Consistent marginals for the spin-½ XY chain with a field along z

Each site n ∈ ℤ has a spin Sₙ of length ½ (ħ = 1), and

H = Σₙ [−SˣₙSˣₙ₊₁ − 0.5 SʸₙSʸₙ₊₁ − 0.75 Sᶻₙ].

Bound the ground-state energy per site, e, by requiring a cluster's density matrix to look translation invariant.

Gaps and percentages come from the printed, rounded numbers.

On S₁S₂S₃, sharing each term equally among its copies gives

K = −(1/2) (Sˣ₁Sˣ₂ + Sˣ₂Sˣ₃) − (1/4) (Sʸ₁Sʸ₂ + Sʸ₂Sʸ₃ + Sᶻ₁ + Sᶻ₂ + Sᶻ₃),

whose translates add up to H. The sectors of K begin at −√10/8 ≈ −0.395285 for even parity of the number of steps down from all spins up and −√10/8 ≈ −0.395285 for odd. So e ≥ −0.395285 (bounds are verified and rounded outwards). Averaged over translations, the true state has the same reduced density matrix (marginal) on S₁S₂ and S₂S₃, and minimizing ⟨K⟩ under that condition raises the bound to −0.394338. To see what matters, each row below requires one more operator to have the same mean on all its copies in the cluster. Each was picked for its gain and simplicity, from up to 13 tried at that step.

operator | copies' means in the previous optimal density matrix | e ≥ | part of the full gain so far
Sᶻₙ | 0.35, 0.23, 0.35 | −0.394338 | 100%

The multipliers of these conditions add terms that cancel between translates. Rounded, they give the certificate

K′ = −0.5 Sˣ₁Sˣ₂ − 0.5 Sˣ₂Sˣ₃ − 0.25 Sʸ₁Sʸ₂ − 0.25 Sʸ₂Sʸ₃ − 0.18 Sᶻ₁ − 0.39 Sᶻ₂ − 0.18 Sᶻ₃.

On ↑↑↑, ↑↓↓, ↓↑↓, ↓↓↑ the matrix is [[−0.375, −0.0625, 0, −0.0625], [−0.0625, 0.195, −0.1875, 0], [0, −0.1875, −0.015, −0.1875], [−0.0625, 0, −0.1875, 0.195]]. The sectors of K′ begin at −0.394339 for even parity and −0.382 for odd. So e ≥ −0.394339. The last row's −0.394338 uses the multipliers before rounding, in a separate certificate.

On S₁…S₄, equal shares give −0.39813, and equal marginals on S₁S₂S₃ and S₂S₃S₄ give −0.39362.

operator | copies' means in the previous optimal density matrix | e ≥ | part of the full gain so far
Sᶻₙ | 0.34, 0.14, 0.14, 0.34 | −0.39365 | 99%

Rounded, the multipliers of these conditions give

K″ = −0.34 Sˣ₁Sˣ₂ − 0.32 Sˣ₂Sˣ₃ − 0.34 Sˣ₃Sˣ₄ − 0.16 Sʸ₁Sʸ₂ − 0.18 Sʸ₂Sʸ₃ − 0.16 Sʸ₃Sʸ₄ − 0.12 Sᶻ₁ − 0.255 Sᶻ₂ − 0.255 Sᶻ₃ − 0.12 Sᶻ₄.

The sectors of K″ begin at −0.393884 for even parity and −0.385 for odd. So e ≥ −0.39389. The last row's −0.39365 uses the multipliers before rounding, and the full −0.39362 uses all the conditions, in separate certificates.

Matrix-product states of bond dimension χ give e ≤ −0.3912 (χ = 2 to 32). The best product state found has −0.390625, so the correlation energy is about 0.000575. The table's three lower bounds impose no condition, equal means for the terms of H, and equal marginals. The gap from the third to −0.3912 is given relative to the correlation energy.

cluster | states | no condition | terms of H | marginals | gap | time
S₁S₂ | 4 | −0.395285 | −0.395285 | −0.395285 | 710% | 0.4 s
S₁S₂S₃ | 8 | −0.395285 | −0.394338 | −0.394338 | 546% | 0.03 s
S₁…S₄ | 16 | −0.39813 | −0.39362 | −0.39362 | 421% | 0.03 s
S₁…S₅ | 32 | −0.3980 | −0.3931 | −0.3931 | 330% | 0.04 s
S₁…S₆ | 64 | −0.3973 | −0.3927 | −0.3927 | 261% | 0.08 s
S₁…S₇ | 128 | −0.3966 | −0.3924 | −0.3924 | 209% | 0.7 s

Hence −0.3924 ≤ e ≤ −0.3912. The lower bound comes from the marginals on S₁…S₇, by a separate certificate that is not printed. On S₁…S₇, operators outside H add nothing to the digits of −0.3924.

uncertified mean | optimum on 3 spins | on 7 | trial state
SˣₙSˣₙ₊₁ | 0.083 | 0.090 | 0.092
SʸₙSʸₙ₊₁ | −0.061 | −0.033 | −0.024
Sᶻₙ | 0.455 | 0.425 | 0.416

The optimum has entropy under 0.01 bits on S₁S₂S₃ but 0.26 on S₁S₂, a drop that no translation-invariant state can have. On S₁…S₇ the drop is 0.38 bits.

With coefficient g on O = Sᶻₙ, equal marginals within S₁…S₆ and freshly optimized trial states with χ ≤ 16 give:

g | e ≥ | e ≤ | product state | gap | ⟨O⟩ at the optimum | in the trial state
−0.375 | −0.2975 | −0.2944 | −0.2852 | 34% | 0.152 | 0.155
−0.75 | −0.3927 | −0.3912 | −0.390625 | 261% | 0.429 | 0.416
−1.125 | −0.57050 | −0.57034 | −0.56250 | 2.0% | 0.490 | 0.491
−1.5 | −0.755577 | −0.755546 | −0.750000 | 0.56% | 0.496 | 0.496
−2.25 | −1.128569 | −1.128565 | −1.125000 | 0.11% | 0.498 | 0.498